Two-dimensional LiHe⁴⁺ at a bond length of 0.4 in a trap: a lower bound from the local energy, built term by term

An electron moves in the xz plane around two fixed nuclei on the z axis: A, of charge 3, at z = −0.2, and B, of charge 2, at z = 0.2. Its distances are a from A, b from B and r from the origin. A harmonic trap of frequency 8 is centred on the origin. E is the ground-state energy. In atomic units, without the constant Coulomb energy between A and B,
  H = −∇²/2 + V, with V = −3/a − 2/b + 32r².
A large variational calculation gives E ≈ −22.0398 (computed). The task is to prove a lower bound without a basis set.

Use the elliptic coordinates λ = 5(a + b)/2 and μ = 5(a − b)/2, and let p = λ² − μ², so that λ ≥ 1, −1 ≤ μ ≤ 1 and V = 32(−1 + λ² + μ²)/25 − 25λ/p + 5μ/p. The lowest state is unique and has no nodes, so it is a function of λ and μ. With Δ = ∇²,
  |∇λ|² = 25(λ² − 1)/p, |∇μ|² = 25(1 − μ²)/p, ∇λ·∇μ = 0, Δλ = 25λ/p, Δμ = −25μ/p.

The local energy of φ = exp(−S) is
  W = Hφ/φ = V + ΔS/2 − |∇S|²/2.
For any state ψ of this form, integration by parts gives ⟨ψ|H − W|ψ⟩ = ∫|∇ψ − ψ∇φ/φ|²/2 ≥ 0, so E ≥ inf W (Barta's inequality). Here S must be finite inside the region. It may have cusps, but no kink across a line, which would add a delta function to W. W is concave in the coefficients of S, so optimizing them is a convex problem with one constraint for each configuration, and only a few constraints are active. Adding a multiple of f to S changes W at the rate Δf/2 − ∇S·∇f. It can raise the best bound by at most its coefficient times the sum of these rates, weighted by the active constraints' Lagrange multipliers. Limits are for ε → 0⁺. Where W diverges, the constraint is that its leading coefficient is not negative, and the rates are those of that coefficient. The rates use the printed coefficients. Multipliers and optimized values are only computed. The multipliers add up to 1, apart from those where W diverges, and negligible ones are left out. “Proved” means that W ≥ the bound, with its denominators cleared, was verified rigorously for all configurations by Bernstein subdivision. Proved bounds are rounded down, and the gaps and their percentages come from the bounds and E as printed.

Start with S = αλ + βμ, for which
  W = −25α²(λ² − 1)/(2p) − 25β²(1 − μ²)/(2p) + 32(−1 + λ² + μ²)/25 + 25(α − 2)λ/(2p) + 5(2 − 5β)μ/(2p).
With β = 0.4 and α = 2, E ≥ −49 is proved, which leaves a gap of 27 to the computed E.
At the optimum, the active constraints are:
  (1) λ = 1.132, μ = 1 (on the axis, 0.026 from B): multiplier 0.5
  (2) λ = 1.132, μ = −1 (on the axis, 0.026 from A): multiplier 0.5
Constraint (1) lies on μ = 1, where
  W = −25α²/2 + 32λ²/25 + 5(2 − 5β)/(2(λ² − 1)) + 25(α − 2)λ/(2(λ² − 1)).

Each new term comes from a scan of simple ones, with constants sized from the variational wave function. Every candidate in turn is added, with all the coefficients roughly optimized, and one is picked by how much of the gap it closes, with a penalty for a long Δf. The other candidates shown are sampled afterwards, favouring those that gain, but leaving out any that beat it or nearly tie. Pairs of the candidates shown are tried too, though some may be skipped. A pair is kept only if it looks clearly better than those tried that include the term picked and have no tiny coefficient. The search also tries dropping a term that it added earlier, or changing any constant in it. These tries are reported only when they are adopted.

Round 1. About 60 candidates are tried for a term γf, including these:
  f = ln(1.5 + μ), Δf = (25(μ² − 1)/(1.5 + μ)² − 25μ/(1.5 + μ))/p.
  f = ln(3 − μ), Δf = (25μ/(3 − μ) − 25(1 − μ²)/(3 − μ)²)/p.
  f = 1/(3 + λ + μ), Δf = (25(μ − λ)/(3 + λ + μ)² + 50(λ² − μ²)/(3 + λ + μ)³)/p.
  f = μ/(5 + λ), Δf = (−25μ/(5 + λ) − 25λμ/(5 + λ)² + 50μ(λ² − 1)/(5 + λ)³)/p.
  f = ln(2 + μ²), Δf = (50(1 − 2μ²)/(2 + μ²) + 100(μ⁴ − μ²)/(2 + μ²)²)/p.
  f = ln(3 + μ), Δf = (25(μ² − 1)/(3 + μ)² − 25μ/(3 + μ))/p.
With all the coefficients optimized again:
  f | rates at (1), (2) | weighted sum | best γ | bound
  ln(1.5 + μ) | −18, 89 | 36 | 0.70 | −32.1
  ln(3 − μ) | 22, −11 | 5.5 | 6.0 | −23.8
  1/(3 + λ + μ) | 1.9, −3.7 | −0.9 | no gain (meaning under about 1% of what is left to gain)
  μ/(5 + λ) | −7.1, 7.1 | 0 | no gain
  ln(2 + μ²) | −30, −30 | −30 | −0.99 | −24.4
  ln(3 + μ) | −11, 22 | 5.5 | 4.9 | −27.7
Keep ln(3 − μ), so that S = αλ + βμ + γ ln(3 − μ).
With γ = 6, β = 2.6 and α = 1.36, E ≥ −23.83 is proved, which leaves a gap of 1.8.
At the optimum, the active constraints are:
  (1) λ = 1.202, μ = −0.84 (0.072 from A): multiplier 0.77
  (2) λ = 1.203, μ = 0.82 (0.077 from B): multiplier 0.23

Round 2. About 60 candidates are tried for a term δf, including these:
  f = ln(5 + λ − μ), Δf = 125/((5 + λ − μ)²(λ − μ)).
  f = μ/(0.5 + λ), Δf = (−25μ/(0.5 + λ) − 25λμ/(0.5 + λ)² + 50μ(λ² − 1)/(0.5 + λ)³)/p.
  f = ln(0.5 + μ²), Δf = (50(1 − 2μ²)/(0.5 + μ²) + 100(μ⁴ − μ²)/(0.5 + μ²)²)/p.
  f = λμ, Δf = 0.
  f = ln(1.5 − μ), Δf = (25μ/(1.5 − μ) − 25(1 − μ²)/(1.5 − μ)²)/p.
  f = λ², Δf = 50(2λ² − 1)/p.
With all the coefficients optimized again:
  f | rates at (1), (2) | weighted sum | best δ | bound
  ln(5 + λ − μ) | −0.82, 1.7 | −0.24 | −0.80 | −23.70
  μ/(0.5 + λ) | −0.33, −4.4 | −1.3 | −0.036 | −23.76
  ln(0.5 + μ²) | −6.8, −18 | −9.4 | −0.053 | −23.38
  λμ | 4.77, −14.2 | 0.41 | no gain
  ln(1.5 − μ) | −2.6, 5.7 | −0.69 | −0.075 | −23.76
  λ² | 15, 14 | 15 | 0.077 | −22.68
Keep λ², so that S = αλ + βμ + γ ln(3 − μ) + δλ².
With δ = 0.077, γ = 5.8, β = 2.52 and α = 1.194, E ≥ −22.71 is proved, which leaves a gap of 0.67.
At the optimum, the active constraints are:
  (1) λ = 1.561, μ = −0.83 (0.15 from A): multiplier 0.68
  (2) λ = 1, μ = −0.83 (between A and B, 0.034 from A): multiplier 0.21
  (3) λ = 1, μ = 0.81 (between A and B, 0.038 from B): multiplier 0.11
Constraint (2) lies on λ = 1, where
  W = 32μ²/25 + 25(α + 2δ − 2)/(2(1 − μ²)) + 5(2 − 5β)μ/(2(1 − μ²)) + 25γμ/(2(1 − μ²)(3 − μ)) − 25γ/(2(3 − μ)²) − 25(β − γ/(3 − μ))²/2.

Round 3. About 55 candidates are tried for a term ηf, including these:
  f = ln(1.5 + μ).
  f = 1/λ², Δf = 50(2/λ² − 3/λ⁴)/p.
  f = μ⁵, Δf = 125(4μ³ − 5μ⁵)/p.
  f = μ⁶, Δf = 150(5μ⁴ − 6μ⁶)/p.
  f = μ/(5 + λ).
  f = ln(0.5 + μ²).
  f = ln(λ), Δf = 25/(λ²p).
With all the coefficients optimized again:
  f | rates at (1), (2), (3) | weighted sum | best η | bound
  ln(1.5 + μ) | −2.8, −16, −14 | −6.8 | −0.033 | −22.53
  1/λ² | 20, −80, −73 | −11 | −0.0025 | −22.67
  μ⁵ | −22, −120, 76 | −32 | −0.0046 | −22.58
  μ⁶ | 28, 160, 110 | 65 | 0.0057 | −22.46
  μ/(5 + λ) | −0.19, 2.3, −5.2 | −0.22 | no gain
  ln(0.5 + μ²) | −2.6, −15, −40 | −9.3 | −0.046 | −22.30
  ln(λ) | −16, 40, 36 | 1.5 | 0.022 | −22.66
Keep ln(0.5 + μ²), so that S = αλ + βμ + γ ln(3 − μ) + δλ² + η ln(0.5 + μ²).
With η = −0.046, δ = 0.078, γ = 5, β = 2.256 and α = 1.18, E ≥ −22.31 is proved, which leaves a gap of 0.27.

So far, S = 1.18λ + 2.256μ + 5 ln(3 − μ) + 0.078λ² − 0.046 ln(0.5 + μ²)
gives E ≥ −22.31. The gap is 1.0% of the first one. Optimized, all the terms give −22.30, and leaving out one that was added earlier would give:
  without ln(3 − μ): −27.6
  without λ²: −23.38

The search went further. Those steps are left out, as each gained little or was not proved, but they did lead to a better bound. The best one proved is E ≥ −22.215, which leaves a gap of 0.18, and comes from
  S = 1.1907λ + 2.493μ + 5.68 ln(3 − μ) + 0.087λ² − 0.02 ln(0.5 + μ²) + 0.016μ⁴ − 0.09 ln(5 + λ²) + 0.006μ⁵.